Casimir inequalities for the spin-3/2 Heisenberg J₁–J₂–J₃ chain

Each site n ∈ ℤ has a spin Sₙ of length 3/2 (ħ = 1), and

H = Σₙ [2 Sₙ·Sₙ₊₁ + Sₙ·Sₙ₊₂ + Sₙ·Sₙ₊₃].

Bound the ground-state energy per site, e, in exact rationals by adding angular momenta.

Bounds are rounded outwards (lower ones down, upper ones up). The gap and percentages come from the printed bounds, and the one after “at most” is rounded up.

Averaged over n, let x = ⟨Sₙ·Sₙ₊₁⟩, y = ⟨Sₙ·Sₙ₊₂⟩ and z = ⟨Sₙ·Sₙ₊₃⟩, so that e = 2x + y + z. A block here is two groups of spins, with one coupling inside each and one between them. The pairs in a group of total length A add up to [A(A + 1) − Σs(s + 1)]/2, and groups of lengths A ≥ B have a scalar product in [−B(A + 1), AB]. A block's lowest level is a linear inequality on the means, and a linear program combines these.

Single bonds give x ≥ −15/4, y ≥ −15/4 and z ≥ −15/4, so e ≥ −15/2 − 15/4 − 15/4 = −15.

Blocks of three spins:
- (S₁ + S₂ + S₃)² ≥ 3/4 (spin ½ or more) puts its three pairs' sum at or above (3/4 − 3×15/4)/2, so 2x + y ≥ −21/4 (the last optimum had −45/4).
- With S₂ + S₄ of length 0, 1, 2 or 3, 2 S₁·(S₂ + S₄) + S₂·S₄ is at least 0 − 15/4 = −15/4, −5 − 11/4 = −31/4, −9 − 3/4 = −39/4 or −12 + 9/4 = −39/4, so 2x + y + 2z ≥ −39/4 (was −75/4).
Then e = (1/2)(2x + y) + (1/2)(2x + y + 2z) ≥ −21/8 − 39/8 = −15/2 = −7.5. An optimal point is x = −9/4, y = −3/4, z = −9/4.

Blocks of four spins:
- (S₁ + S₂ + S₃ + S₄)² ≥ 0 puts its six pairs' sum at or above (0 − 4×15/4)/2, so 3x + 2y + z ≥ −15/2 (was −21/2).
- S₂·(S₁ + S₃ + S₅) ≥ −3/2×(9/2 + 1), so 2x + z ≥ −33/4.
- S₄·(S₁ + S₃ + S₇) ≥ −3/2×(9/2 + 1), so x + 2z ≥ −33/4.
Then e = (1/2)(3x + 2y + z) + (1/6)(2x + z) + (1/6)(x + 2z) ≥ −15/4 − 11/8 − 11/8 = −13/2 = −6.5. An optimal point is x = −11/4, y = 7/4, z = −11/4.

Blocks of five spins:
- With S₂ + S₃ + S₄ of length ½, 3/2, 5/2, 7/2 or 9/2, 5 (S₁ + S₅)·(S₂ + S₃ + S₄) + 8 (S₂·S₃ + S₂·S₄ + S₃·S₄) is at least −52, −60, −60, −99/2 or −57/2, so 13x + 9y + 5z ≥ −30 (was −135/4).
- S₄·(S₁ + S₃ + S₅ + S₇) ≥ −3/2×(6 + 1), so x + z ≥ −21/4 (was −11/2).
Then e = (1/9)(13x + 9y + 5z) + (1/3)(x + z) + (1/9)(2x + z) ≥ −10/3 − 7/4 − 11/12 = −6. An optimal point is x = −3, y = 9/4, z = −9/4. Such blocks of six gain nothing in x, y and z alone.

All two-group blocks of up to six among seven consecutive spins, with 6 unknowns, stay at −6.

From above, take products of blocks in which two groups at full length are coupled to their least total spin. The projection theorem gives the moments, and a bond between blocks has their product. Periods of 1, 2, 3, 4 and 6 sites were searched.
- Single spins, repeated every two sites: point S₁ up and S₂ down. Then x = −9/4, y = 9/4 and z = −9/4, so e ≤ −9/2 = −4.5.
- Pairs: nothing lower was found.
- Up to four spins, repeated every six sites: couple S₁ + S₃ (spin 3) with S₂ to total spin 3/2, pointing up, so that, for example, ⟨S₁·S₂⟩ = −3, ⟨Sᶻ₁⟩ = 6/5 and ⟨Sᶻ₂⟩ = −9/10; likewise S₄ + S₆ with S₅, pointing down. Then x = (−4×3 − 2×36/25)/6 = −62/25, y = (2×9/4 + 4×27/25)/6 = 147/100 and z = (−4×36/25 − 2×81/100)/6 = −123/100, so e ≤ −118/25 = −4.72.

Numerically, locally translation-invariant density matrices on 5 spins certify e ≥ −6.00001 (0.3 s), and a matrix-product state of bond dimension 32 certifies e ≤ −5.541 (1 s). The gap between the rational bounds −6 and −118/25 is 1.28, about 23% of |e| ≈ 5.541. By the numerical bounds, the rational lower bound's own error is at most 36% of that gap.

The matrix-product state has x = −2.745, y = 2.115 and z = −2.165 (uncertified). Its excess over −6, which includes its own error, is the sum of each inequality's slack times its multiplier:

inequality | slack | multiplier | product
13x + 9y + 5z ≥ −30 | 2.525 | 1/9 | 0.281
x + z ≥ −21/4 | 0.340 | 1/3 | 0.113
2x + z ≥ −33/4 | 0.595 | 1/9 | 0.066

These products, from the rounded means, add up to 0.460.

With coupling J on the y and z bonds, e = 2x + Jy + Jz. Other blocks then matter too, and give x ≥ −3, 4x + y ≥ −39/4, z ≥ −3, 7x + 6y + 6z ≥ −105/4, 2x + 3y + 3z ≥ −27/2 and −8x + 3y ≥ −57/4.

J | optimal x, y, z | e ≥
0 to 18/17 | −3, 9/4, −9/4 | −6
18/17 to 18/13 | −9/4, 19/12, −3 | −9/2 − (17/12)J
18/13 to 12/7 | −21/20, −3/20, −3 | −21/10 − (63/20)J
12/7 to 3 | 1/4, −5/3, −3 | 1/2 − (14/3)J
3 to 8 | 39/40, −43/20, −3 | 39/20 − (103/20)J